Contact forces on a line: energy bounds for AAABBB with masses 1 : 3

Particles on a continuous line, at zero total momentum, have H = Σpᵢ²/2mᵢ − Σgᵢⱼ δ(xᵢ − xⱼ), with ħ = 1, masses m_A = 1 and m_B = 3, and couplings g_AA = −1, g_AB = 1 and g_BB = 2. Like particles are bosons. Bound the bottom E of the spectrum of AAABBB, and test its stability.

Bounds given as decimals are rounded outwards (lower ones down, upper ones up), and decimal values of ε down. Percentages come from the printed numbers.

Pairs. If the kinetic energy is shared out as Σaᵢⱼpᵢⱼ², with pᵢⱼ conjugate to xᵢ − xⱼ, each attractive pair contributes at least −g²/4a. With μ the reduced mass, the naive a = 1/(10μ) drops the pairs' overall motion, and Hall and Post's a = (mᵢ + mⱼ)/(2μΣm) does not. Their optimized version also mixes spectators' momenta into each pᵢⱼ (particles are numbered alphabetically). Percentages are gaps to the best upper bound, relative to its size.
The attractive pairs AB and BB get a = (2/15, 1/15) and E ≥ 9 × (−15/8) + 3 × (−15) = −495/8 (239%), or a = (2/9, 1/6) and E ≥ 9 × (−9/8) + 3 × (−6) = −225/8 (54%). With p₁₄ = (p₁ − p₄)/2 − (61/162)(p₂ + p₃) − (31/81)(p₅ + p₆) and p₄₅ = (p₄ − p₅)/2, the shares can be a = (0.21683, 0.21029), rounded down, and E ≥ −24.65 (35%).

Orderings. Cut space into the orderings of the particles, and split each contact's g into shares y and y′ for the two orderings that meet there. In one ordering, give the particles numbers u that step up by y from left to right. Completing the squares |∂ᵢΨ + 2mᵢuᵢΨ|², with Σmu shifted to 0, absorbs those shares and leaves the energy ε = −2[Σmu² − (Σmu)²/Σm], so E ≥ min ε. One choice is y = g/2. Another is Barta's, 2mᵢuᵢ = −∂ᵢ ln ψ for ψ = exp(−Σκᵢⱼ|xᵢ − xⱼ|) with κ = μg, and then ε is ψ's local energy. Mirror images are counted together.
Here κ = −1/2 (AA), 3/4 (AB) and 3 (BB).
ordering | ε for y = g/2 | 2mu from ψ | its ε
AAABBB | −35/2 | −5/4, −9/4, −13/4, −15/4, 9/4, 33/4 | −185/8
AABABB | −35/2 | −5/4, −9/4, −21/4, −7/4, 9/4, 33/4 | −173/8
AABBAB | −55/3 | −5/4, −9/4, −21/4, 3/4, −1/4, 33/4 | −155/8
AABBBA | −137/6 | −5/4, −9/4, −21/4, 3/4, 27/4, 5/4 | −131/8
ABAABB | −10 | −5/4, −27/4, −3/4, −7/4, 9/4, 33/4 | −179/8
ABABAB | −137/8 | −5/4, −27/4, −3/4, 3/4, −1/4, 33/4 | −161/8
ABABBA | −515/24 | −5/4, −27/4, −3/4, 3/4, 27/4, 5/4 | −137/8
ABBAAB | −275/24 | −5/4, −27/4, −3/4, 3/4, −1/4, 33/4 | −161/8
BAAABB | −11/2 | −33/4, 1/4, −3/4, −7/4, 9/4, 33/4 | −203/8
BAABAB | −65/8 | −33/4, 1/4, −3/4, 3/4, −1/4, 33/4 | −185/8
Halving is limited by AABBBA, where u = (0, −1/2, 0, 1, 2, 5/2) and E ≥ −2[43/2 − 11²/12] = −137/6 (25%). Barta's choice is limited by BAAABB, and gives E ≥ −203/8 (39%).

Best shares. Maximizing min ε, with y + y′ ≥ g at each contact, is a convex problem, whose solution is rounded here. The last column compares its multipliers with the orderings' probabilities in the best one-term trial state, each rounded so that they add up to 1.
ordering | y | ε | probability
AAABBB | −0.5, −0.5, 0.6, 1, 1 | −18.45 | 0.152 / 0.101
AABABB | −0.5, 0.13, 0.4, 0.79, 1 | −18.54 | 0.089 / 0.071
AABBAB | −0.5, 0.17, 1, 0.21, 1.01 | −18.50 | 0.100 / 0.086
AABBBA | −0.5, 0.3, 1, 1, −0.01 | −18.42 | 0.359 / 0.423
ABAABB | −0.28, 0.87, −0.5, 0.93, 1 | −18.53 | 0.036 / 0.032
ABABAB | −0.27, 0.83, 0.34, 0.07, 1.13 | −18.52 | 0.042 / 0.039
ABABBA | −0.17, 0.7, 0.5, 1, −0.13 | −18.52 | 0.164 / 0.194
ABBAAB | −0.24, 1, 0.66, −0.5, 1.17 | −18.51 | 0.041 / 0.039
BAAABB | 1.28, −0.5, −0.5, 1.06, 1 | −18.45 | 0.008 / 0.007
BAABAB | 1.27, −0.5, 0.5, −0.06, 1.24 | −18.43 | 0.009 / 0.008
So E ≥ −18.54, and with six decimals in y, E ≥ −18.47 (1.2%, 0.1 s).

Upper bounds. The state exp(−Σ c × gap between neighbours) is continuous if each rate c depends only on the two groups that the gap separates, and an ordering then has weight Π1/c, as does its mirror image.
Barta's ψ has c = 5/4 (A|AABBB), 33/4 (B|AAABB), 7/2 (AA|ABBB), 8 (AB|AABB), 21/2 (BB|AAAB), 27/4 (AAA|BBB) and 35/4 (AAB|ABB), and the weighted mean of its ε gives E ≤ −17.99. Rates (1.6, 7.9, 3.8, 8.3, 10, 6.3, 9) give −18.22, and a sum of six such terms gives −18.26 (9.0 s).

Result. The same method bounds the fragments, whose energies are the break-up thresholds. For the whole cluster, −18.47 ≤ E ≤ −18.26. The thresholds obey E(AABBB) ≥ −17.10, E(ABBB) + E(AA) ≥ −15.01, E(BBB) + E(AAA) ≥ −12.00 and E(AAABB) ≥ −5.68, and the rest are no lower than the last, so AAABBB is stable by at least 1.1.